Zero-point energy of ²⁰⁹Bi¹H⁻ from local energies

The ²Π state of ²⁰⁹Bi¹H⁻, not rotating and with electron spin ignored, is modelled in cm⁻¹ on the whole line by

H = −32.94 d²/dx² + V, V = 20480y² − 200y³ + 1200y⁴, y = 1 − e⁻ˣ < 1.

Here x = 1.4(r − 1.834) for a bond length r in Å, and the reduced mass 1.003 u gives the kinetic coefficient K = 32.94. V was fitted to CCSD(T)/def2-TZVPPD energies from 1.49 to 2.53 Å (rms error 6 cm⁻¹ about its unrounded minimum) and made to keep a single well outside that range; the rounded numbers define H.

Enclose the lowest eigenvalue E₀, and test the spectroscopic formulas for ²⁰⁹Bi¹H⁻ against it. All claims are about this model, not about experiment.

Bounds, including any figure marked "at least", are rounded outwards (lower ones down, upper ones up). Slacks and percentages come from the printed numbers.

Expanding, V = 20480(x² − 1.01x³ + 0.6566x⁴ + …). Perturbation theory then gives levels Y₀₀ + ωₑ(v + ½) − ωₑxₑ(v + ½)², with ωₑ = 2√(32.94·20480) = 1642.6944, ωₑxₑ = 30.5333 and Dunham's constant Y₀₀ = 0.7633.

A Morse curve D(y − η)² has levels (2v + 1)√(KD)(1 − η) − K(v + ½)². With D = 20516 and η = 9×10⁻⁵, V minus that curve is about −0.0001662 + 3.693y − 36y² − 200y³ + 1200y⁴, which is at least −0.41 (lowest at y = 0.184). So

E₀ ≥ √(32.94·20516)·0.99991 − 32.94/4 − 0.41 ≥ 813.3.

For A = d/dx + W(y), H = K A†A + U with U = V − KW² + K(1 − y)dW/dy, so E₀ ≥ min U. A linear W repeats the Morse comparison. A term wy² in W would cancel the −200y³ at w ≈ −0.122, and keeps U bounded below for |w| < √(1200/32.94) = 6.04. Take

W = −0.50485 + 24.97y − 0.12y²,
U ≈ 814.116 + 0.07276y − 54.21y² − 2.597y³ + 1200y⁴.

U has minima 813.502 at y = −0.150 and 813.506 at y = 0.151, so E₀ ≥ 813.50. That removes 17% of the Morse bound's slack. It is still 0.95 under the best upper bound below, 814.450894. In an uncertified grid solution the discarded K⟨A†A⟩ accounts for 0.0029 cm⁻¹, and the rest is the mean of U above the bound.

From above, take φ = exp(−24.49x − 25e⁻ˣ). Integrating by parts, 50⟨yⁿ⁺¹⟩ = (1.02 − n)⟨yⁿ⟩ + n⟨yⁿ⁻¹⟩, so ⟨y⟩ = 0.02040, ⟨y²⟩ = 0.020008160, ⟨y³⟩ = 0.0004238 and ⟨y⁴⟩ = 0.00118371. The kinetic energy is 32.94·24.49/2, and

E₀ ≤ ⟨H⟩ ≈ 403.35030 + 409.76712 − 0.08477 + 1.42045, at most 814.4531.

The local energy Hφ/φ ≈ 814.93 + 16.47y − 107.5y² − 200y³ + 1200y⁴ has variance σ² = 15.312. Also V ≥ 20600y² − 7, which puts E₁ above 2390. Temple's inequality, E₀ ≥ ⟨H⟩ − σ²/(E₁ − ⟨H⟩), then lowers ⟨H⟩ by 15.312/(2390 − 814.4531) ≈ 0.00972, to E₀ ≥ 814.4433.

Now multiply φ by a polynomial F(y). Any positive ψ gives Barta's bound E₀ ≥ min Hψ/ψ, which is the factorization with W = −ψ′/ψ; a linear program chooses F for it. Temple's bound uses the F of lowest energy (Ritz's). Each slack is the distance below 814.450894, relative to the anharmonic shift |E₀ − ωₑ/2| = 6.90.

degree ≤ | Barta | slack | Temple | slack | Ritz (upper) | time
0 | 810.8 | 53% | 814.4433 | 0.11% | 814.4531 | 200 ms
2 | 813.2 | 18% | 814.4453 | 0.081% | 814.4524 | 400 ms
4 | 813.66 | 11% | 814.45072 | 0.0025% | 814.450933 | 0.98 s
6 | 814.411 | 0.58% | 814.450890 | 5.8×10⁻⁵% | 814.450894 | 600 ms
8 | 814.4479 | 0.043% | 814.450893 | 1.4×10⁻⁵% | 814.450894 | 1.2 s

Barta's certificate for degree ≤ 4 is F = 1 − 0.0044y + 0.014y² + 0.06y³ + 0.011y⁴. Its local energy dips to 813.665 at y = −0.149 and 813.679 at y = 0.125, while φ has an rms width of 0.14 in y. Sturm's theorem shows that neither F nor (H − 813.66)(Fφ)/φ has a root with y ≤ 1.

Barta's bound passes Temple's for φ alone at degree 8. For ²⁰⁹Bi¹H⁻ the best enclosure is 814.450893 ≤ E₀ ≤ 814.450894 cm⁻¹. Hence ωₑ/2 = 821.35 is too high by at least 6.8, ωₑ/2 − ωₑxₑ/4 = 813.714 is too low by at least 0.73 and ωₑ/2 − ωₑxₑ/4 + Y₀₀ = 814.4772 is too high by at least 0.026.

Gaps and ratios use the printed bounds unless stated. Intermediate decimals and uncertified values are each rounded from full precision. The final lower bound is the table's at degree 8, and the worked certificates are lower rungs.